Anticommuting sets for the cluster model in a field on an infinite zigzag ladder

Each site has a spin ½ with Pauli matrices X, Y, Z, and a string is a product of these. H is the sum of h over all shifts of the site numbers by multiples of 2. Enclose the ground-state energy per cell, e₀, for
  (a) h = −Z₁Z₂X₃Z₄Z₅ − Z₂Z₃X₄Z₅Z₆ − Y₁ − 3Y₂
  (b) h = −Z₁Z₂X₃Z₄Z₅ − Z₂Z₃X₄Z₅Z₆ − X₁ − 2X₂
  (c) h = −Z₁Z₂X₃Z₄Z₅ − Z₂Z₃X₄Z₅Z₆ − X₁ − 3X₂
  (d) h = −2Z₁Z₂X₃Z₄Z₅ − 4Z₂Z₃X₄Z₅Z₆ − X₁ − X₂

Bounds are rounded outwards (lower ones down, upper ones up). Percentages come from the rounded numbers as printed.

(a) Giving each term its own lowest eigenvalue, e₀ ≥ −6. After averaging the state over shifts, a string and its shifts have the same mean. These terms anticommute:
  Z₁Z₂X₃Z₄Z₅ with Y₁, Y₂, Y₃, Y₄, Y₅
  Z₂Z₃X₄Z₅Z₆ with Y₂, Y₃, Y₄, Y₅, Y₆
A sum Σ aP of mutually anticommuting strings squares to Σ a², so it is at least −√(Σ a²). Splitting the terms into such groups,
  −Y₁ − Z₁Z₂X₃Z₄Z₅ ≥ −√(1 + 1) = −√2
  −3Y₂ − Z₂Z₃X₄Z₅Z₆ ≥ −√(9 + 1) = −√10
and e₀ ≥ −√2 − √10 ≥ −4.5765.

Putting a = ⟨P⟩ gives Σ⟨P⟩² ≤ 1 on any such set. These inequalities can be added with weights, even where the sets overlap. The weighted sets
  1 × {Z₁Z₂X₃Z₄Z₅, Y₁}
  1 × {Z₁Z₂X₃Z₄Z₅, Y₂}
  2 × {Z₂Z₃X₄Z₅Z₆, Y₂}
add up to 2⟨Z₁Z₂X₃Z₄Z₅⟩² + 2⟨Z₂Z₃X₄Z₅Z₆⟩² + ⟨Y₁⟩² + 3⟨Y₂⟩² ≤ 4. By Cauchy–Schwarz, with each squared coupling divided by its coefficient in that sum,
  ⟨h⟩² ≤ 4·(1/2 + 1/2 + 1 + 9/3) = 20,
so e₀ ≥ −2√5 ≥ −4.4722.

For an upper bound, take the state with Y₁ = Y₂ = 1, repeated every two sites. Only products of the fixed strings have nonzero means, so ⟨Z₁Z₂X₃Z₄Z₅⟩ = ⟨Z₂Z₃X₄Z₅Z₆⟩ = 0. This gives ⟨h⟩ = −1 − 3 = −4.

Hence −4.4722 ≤ e₀ ≤ −4, a gap of 12% of the trial energy's depth below the spectrum's mean (at 0). A ring of 12 sites gives −4.104 (uncertified).

(b) Term by term, e₀ ≥ −5. These terms anticommute:
  Z₁Z₂X₃Z₄Z₅ with X₁, X₂, X₄, X₅
  Z₂Z₃X₄Z₅Z₆ with X₂, X₃, X₅, X₆
Grouping the terms,
  −X₁ − Z₁Z₂X₃Z₄Z₅ ≥ −√(1 + 1) = −√2
  −2X₂ − Z₂Z₃X₄Z₅Z₆ ≥ −√(4 + 1) = −√5
and e₀ ≥ −√2 − √5 ≥ −3.6503.

The weighted sets
  2 × {Z₁Z₂X₃Z₄Z₅, X₁}
  1 × {Z₁Z₂X₃Z₄Z₅, X₂}
  3 × {Z₂Z₃X₄Z₅Z₆, X₂}
add up to 3⟨Z₁Z₂X₃Z₄Z₅⟩² + 3⟨Z₂Z₃X₄Z₅Z₆⟩² + 2⟨X₁⟩² + 4⟨X₂⟩² ≤ 6. By Cauchy–Schwarz,
  ⟨h⟩² ≤ 6·(1/3 + 1/3 + 1/2 + 4/4) = 13,
so e₀ ≥ −√13 ≥ −3.6056.

For an upper bound, start from the state with X₁ = X₂ = X₃ = X₄ = 1, repeated every four sites. With c = cos θ and s = sin θ, U = exp(iθG/2) has U†PU = cP + i·sPG if P anticommutes with G. Apply U, with all its repeats, in turn for
  G = Z₄Y₅X₆Z₇Z₈, c₁ = 40/41, s₁ = 9/41
  G = Z₁Y₂X₃Z₄Z₅, c₂ = 40/41, s₂ = 9/41
  G = Z₃Z₄X₅Y₆Z₇, c₃ = 40/41, s₃ = 9/41
Only products of the fixed strings have nonzero means in the starting state, so ⟨Z₁Z₂X₃Z₄Z₅⟩ = s₂c₃ = 360/1681, ⟨Z₂Z₃X₄Z₅Z₆⟩ = 0, ⟨X₁⟩ = c₁c₂² = 64000/68921, ⟨X₂⟩ = c₂c₃ = 1600/1681, ⟨Z₃Z₄X₅Z₆Z₇⟩ = c₂s₃ = 360/1681, ⟨Z₄Z₅X₆Z₇Z₈⟩ = s₁ = 9/41, ⟨X₃⟩ = c₁c₃² = 64000/68921, ⟨X₄⟩ = c₁²c₂c₃ = 2560000/2825761. The terms of h and of its shift by 2 give e₀ ≤ [−360/1681 − 64000/68921 − 2·(1600/1681) − 360/1681 − 9/41 − 64000/68921 − 2·(2560000/2825761)]/2 ≤ −3.1102.

Hence −3.6056 ≤ e₀ ≤ −3.1102, a gap of 16% of the trial energy's depth below the spectrum's mean (at 0). A ring of 12 sites gives −3.182.

(c) Term by term, e₀ ≥ −6. Grouping the terms,
  −X₁ − Z₁Z₂X₃Z₄Z₅ ≥ −√(1 + 1) = −√2
  −3X₂ − Z₂Z₃X₄Z₅Z₆ ≥ −√(9 + 1) = −√10
and e₀ ≥ −√2 − √10 ≥ −4.5765.

The weighted sets
  1 × {Z₁Z₂X₃Z₄Z₅, X₁}
  1 × {Z₁Z₂X₃Z₄Z₅, X₂}
  2 × {Z₂Z₃X₄Z₅Z₆, X₂}
add up to 2⟨Z₁Z₂X₃Z₄Z₅⟩² + 2⟨Z₂Z₃X₄Z₅Z₆⟩² + ⟨X₁⟩² + 3⟨X₂⟩² ≤ 4. By Cauchy–Schwarz,
  ⟨h⟩² ≤ 4·(1/2 + 1/2 + 1 + 9/3) = 20,
so e₀ ≥ −2√5 ≥ −4.4722.

For an upper bound, take the state with X₁ = X₂ = 1, repeated every two sites. Then ⟨Z₁Z₂X₃Z₄Z₅⟩ = ⟨Z₂Z₃X₄Z₅Z₆⟩ = 0. This gives ⟨h⟩ = −1 − 3 = −4.

Hence −4.4722 ≤ e₀ ≤ −4, a gap of 12% of the trial energy's depth below the spectrum's mean (at 0). A ring of 12 sites gives −4.131.

(d) Term by term, e₀ ≥ −8. Grouping the terms,
  −X₁ − 2Z₁Z₂X₃Z₄Z₅ ≥ −√(1 + 4) = −√5
  −X₂ − 4Z₂Z₃X₄Z₅Z₆ ≥ −√(1 + 16) = −√17
and e₀ ≥ −√5 − √17 ≥ −6.3592.

The weighted sets
  2 × {Z₁Z₂X₃Z₄Z₅, X₁}
  3 × {Z₂Z₃X₄Z₅Z₆, X₂}
  1 × {Z₂Z₃X₄Z₅Z₆, X₃}
add up to 2⟨Z₁Z₂X₃Z₄Z₅⟩² + 4⟨Z₂Z₃X₄Z₅Z₆⟩² + 3⟨X₁⟩² + 3⟨X₂⟩² ≤ 6. By Cauchy–Schwarz,
  ⟨h⟩² ≤ 6·(4/2 + 16/4 + 1/3 + 1/3) = 40,
so e₀ ≥ −2√10 ≥ −6.3246.

For an upper bound, take the uniform mixture with Z₁Z₂X₃Z₄Z₅ = Z₂Z₃X₄Z₅Z₆ = 1, repeated every two sites. Then ⟨X₁⟩ = ⟨X₂⟩ = 0. This gives ⟨h⟩ = −2 − 4 = −6.

Hence −6.3246 ≤ e₀ ≤ −6, a gap of 5.4% of the trial energy's depth below the spectrum's mean (at 0). A ring of 12 sites gives −6.085.